Weighted clusters for the spin-1/2 Heisenberg model in a field on a bond-depleted simple cubic lattice, J = (1, 0.6, 0.4), h = 1.2

Spins 1/2 sit on an infinite simple cubic lattice with 1/7 of its bonds removed. Its 3D cell has seven sites (A, B1 to B6), and B4(0,0,−1) is B4 shifted by (0,0,−1) cells. Each cell's 18 bonds form three symmetry classes:
class 1, J₁ = 1: B1–B2, B1–B3, B2–B5, B3–B4(0,0,−1), B4–B6, B5–B6(0,0,−1) (making hexagons)
class 2, J₂ = 0.6: B1–B4, B1–B5(1,1,1), B2–B3(0,−1,0), B2–B6, B3–B6(1,1,0), B4–B5(0,1,1) (making chains)
class 3, J₃ = 0.4: A–B1, A–B2(−1,0,0), A–B3(−1,0,0), A–B4(0,0,−1), A–B5, A–B6(−1,0,−1) (making six-arm stars)
H = Σ J Sᵢ·Sⱼ − h Σ Sᶻᵢ counts each bond once, with h = 1.2 and ħ = 1. Bound the ground-state energy per site, e.

Bounds are rounded outwards (lower ones down, upper ones up), and the levels in the term-by-term sum down; a tiny safety margin can shift even round values. Unless stated otherwise, gaps and percentages come from the printed numbers.

Let c₁, c₂, c₃ be the means of ⟨S·S⟩ over each class and m(A), m(B) those of ⟨Sᶻ⟩ over each letter's sites. Then e = (6/7)c₁ + (18/35)c₂ + (12/35)c₃ − (6/35)m(A) − (36/35)m(B). Let each bond take the field 0.5 |J| from an A site and (1/3)|J| from a B site. One bond splits by its total Sᶻ, with levels −0.75, 0.25, −1/12, 7/12 in class 1; −0.45, 0.15, −0.05, 0.35 in class 2; −0.1 ± √(0.2² + (1/30)²), −1/15, 4/15 in class 3. Term by term, e ≥ −(6/7) × 0.75 − (6/7) × 0.45 − (6/7) × 0.3028 > −1.2882.

Any state bounds e from above. These repeat a unit along the given cell vectors, perhaps with commuting or disjoint gates on top, so that interval arithmetic can evaluate them on the infinite lattice.
optimized unit | repeated by | e ≤
14 unentangled spins | (1,1,0) (1,0,1) (0,1,1) | −0.5371
14 spins with 36 commuting gates exp(−iθSᶻSᶻ), one a bond, in local axes | (1,1,0) (1,0,1) (0,1,1) | −0.6192
two 14-site clusters | (1,2,1) (1,0,1) (1,0,−1) | −0.6090
two 14-site clusters joined by seven 4-site gates | (1,2,1) (1,0,1) (1,0,−1) | −0.6238

For Anderson's cluster bound, spread one cell's total couplings, 6 for c₁, 3.6 for c₂, 2.4 for c₃, −1.2 for m(A) and −7.2 for m(B), over the matching terms in a cluster, to make an operator W. Averaged over its symmetry copies, ⟨W⟩ = 7e in the ground state, so e ≥ λ/7 for its lowest eigenvalue λ. The weights can be tuned, and other terms added with weights that cancel over equivalent places, since neither changes that average. These are six of 50 clusters tried with tuned weights, each the best trade-off of bound and simplicity in its size range, except V, picked as a weaker contrast:
I, B1 with four of its five neighbours and one further site: B1, A, B2, B3, B4, B6
II, B1 with its five neighbours and two further sites: B1, A, B2, B3, B4, B5(1,1,1), B5, B6
III, a class-1 bond with its eight neighbours: B1, B2, A, B5, A(1,0,0), B3, B4, B6, B5(1,1,1), B3(0,−1,0)
IV, a class-1 bond with its eight neighbours and two further sites: B1, B2, A, B5, A(1,0,0), B3, B4, B6, B5(1,1,1), B3(0,−1,0), B4(0,0,−1), B6(0,0,−1)
V, a hexagon with six of its 18 neighbours: B1, B3, B2(0,1,0), B6(0,1,0), B5(0,1,1), B4, A, A(1,1,1), B4(0,0,−1), B2(0,1,1), B3(0,0,1), B5(0,1,0)
VI, a class-1 hexagon with eight of its 14 neighbours: B1, B2, B5, B6(0,0,−1), B4(0,0,−1), B3, A, A(1,0,0), B4, B2(0,0,−1), B3(0,−1,0), B5(0,1,0), B6(1,1,0), B1(−1,−1,−1)

The table has certified lower bounds on e, with the number of free weights in brackets. The gap is from a row's best bound to the best trial state's energy, relative to that energy's magnitude, 0.6238.
cluster | sites | bonds by class | equal weights | tuned weights | added pair terms | added three-site terms | gap | seconds
I | 6 | 3+2+1 | −0.8871 | −0.7389 (7) | −0.7386 (15) | −0.7384 (23) | 18% | 0.3
II | 8 | 4+3+2 | −0.8322 | −0.6964 (12) | −0.6863 (32) | −0.6832 (60) | 9.5% | 1
III | 10 | 4+4+4 | −0.8040 | −0.6831 (17) | −0.6752 (61) | not run | 8.2% | 2
IV | 12 | 7+4+6 | −0.7536 | −0.6759 (24) | −0.6680 (106) | not run | 7.1% | 24
V | 12 | 6+6+4 | −0.7475 | −0.7305 (9) | −0.7230 (27) | −0.7203 (55) | 15% | 5
VI | 14 | 6+6+6 | −0.7965 | −0.6926 (1) | none free | not run | 11% | 12
On IV, tuned weights close 60% of the gap from −0.7536 and added pair terms 6.1%. The 10 sites of III beat the 12 of V by 0.0451.

Number the sites of II from 1 to 8. Each row's terms share its weight evenly.
for | terms | equal weight | mean in a ground state of that W | tuned weight
c₁ | 1–3 | 1.5 | −0.328 | 2.92
c₁ | 1–4 | 1.5 | −0.403 | 2.52
c₁ | 3–7 | 1.5 | −0.462 | 0.49
c₁ | 5–8 | 1.5 | −0.617 | 0.07
c₂ | 1–5 | 1.2 | −0.255 | 1.73
c₂ | 1–6 | 1.2 | −0.329 | 1.69
c₂ | 3–8 | 1.2 | −0.306 | 0.18
c₃ | 1–2 | 1.2 | −0.315 | 2.19
c₃ | 2–7 | 1.2 | −0.486 | 0.21
m(A) | 2 | −1.2 | 0.308 | −1.2
m(B) | 1 | −36/35 | −0.251 | −4.14
m(B) | 3 | −36/35 | 0.247 | −1.13
m(B) | 4 | −36/35 | 0.411 | −0.66
m(B) | 5 | −36/35 | 0.202 | −0.43
m(B) | 6 | −36/35 | 0.448 | −0.38
m(B) | 7 | −36/35 | −0.202 | −0.34
m(B) | 8 | −36/35 | −0.163 | −0.12
Equal weights let m(B) be −0.251 on site 1 but 0.448 on the equivalent site 6. Tuning gives these two terms the weights −4.1 and −0.38, and both means become 0.107 in a mixture of the tuned W's lowest states. For total Sᶻ = 0, 1, 2, 3, 4, W's lowest levels are −4.7556, −4.8742, −4.8753, −4.7101, −1.2000, and no other sector goes below the least of them. With these rounded weights, interval Cholesky factorization proves W ≥ −4.8753, so e ≥ −0.6965. The table's −0.6964 comes from a separate certificate, with the weights tuned to seven decimals.

That optimum still tells apart operators that the lattice makes equivalent. Added terms equalize the sets (a), (b) and (c) in turn, each the best of up to four tried, using five of the 20 further free weights.
set | added terms | mean just before its turn | weight
(a) | SˣSˣ + SʸSʸ on 1–8 | 0.184 | −0.84
(a) | SˣSˣ + SʸSʸ on 4–6 | 0.253 | 0.84
(b) | SˣSˣ + SʸSʸ on 1–7 | 0.191 | −0.84
(b) | SˣSˣ + SʸSʸ on 3–4 | 0.233 | 0.84
(c) | Sᶻ₁Sᶻ₃ | −0.079 | −0.25
(c) | Sᶻ₁Sᶻ₄ | −0.081 | −1.25
(c) | Sᶻ₃Sᶻ₇ | −0.074 | 0.63
(c) | Sᶻ₅Sᶻ₈ | −0.065 | 0.87
The 17 earlier weights are now 2.98, 3.13, 0.08, −0.19, 1.75, 1.79, 0.06, 2.16, 0.24, −1.2, −4.16, −0.96, −0.54, −0.49, −0.35, −0.44, −0.26. With this rounding, W ≥ −4.8181, so e ≥ −0.6883, a gain of 0.0082. With unrounded weights, the three steps bring 53%, 27% and 20% of the gain. The table's −0.6863 comes from a separate certificate, with all 32 free weights tuned to seven decimals.

The best lower bound is the table's entry for IV with added pair terms, whose certificate isn't printed. So −0.6680 ≤ e ≤ −0.6238, which is 0.0867 to 0.1309 below the unentangled state's −0.5371. Diagonalizing 14 sites with periods (1,1,0) (1,0,1) (0,1,1) gives an uncertified −0.6559.
uncertified mean | optimum of cluster IV | best trial state | difference × coefficient in e
c₁ | −0.3432 | −0.3271 | 0.0138
c₂ | −0.2823 | −0.2248 | 0.0296
c₃ | −0.1817 | −0.1499 | 0.0109
m(A) | 0.3210 | 0.3108 | 0.0017
m(B) | 0.1082 | 0.1198 | −0.0119
The last column adds up to 0.0441, which differs from cluster IV's gap of 0.0442 owing to rounding.

Retuning cluster IV, without added terms, at other values of h gives these bounds, beside some of its uncertified means:
h | e ≥ | m(A) | m(B)
0.45 | −0.6081 | 0.10 | 0.03
0.7 | −0.6244 | 0.20 | 0.06
0.95 | −0.6456 | 0.24 | 0.08
1.45 | −0.7153 | 0.34 | 0.13
1.7 | −0.7586 | 0.37 | 0.16
2.2 | −0.8732 | 0.41 | 0.22
Used as a trial state at another h, the original ground state has energy e + (−(1/7)m(A) − (6/7)m(B))(h − 1.2), which can't be below that row's bound. Since e ≤ −0.6238, h = 2.2 gives (1/7)m(A) + (6/7)m(B) ≤ (−0.8732 + 0.6238)/(−1) ≤ 0.250 and h = 0.45 gives (1/7)m(A) + (6/7)m(B) ≥ (−0.6081 + 0.6238)/0.75 ≥ 0.020.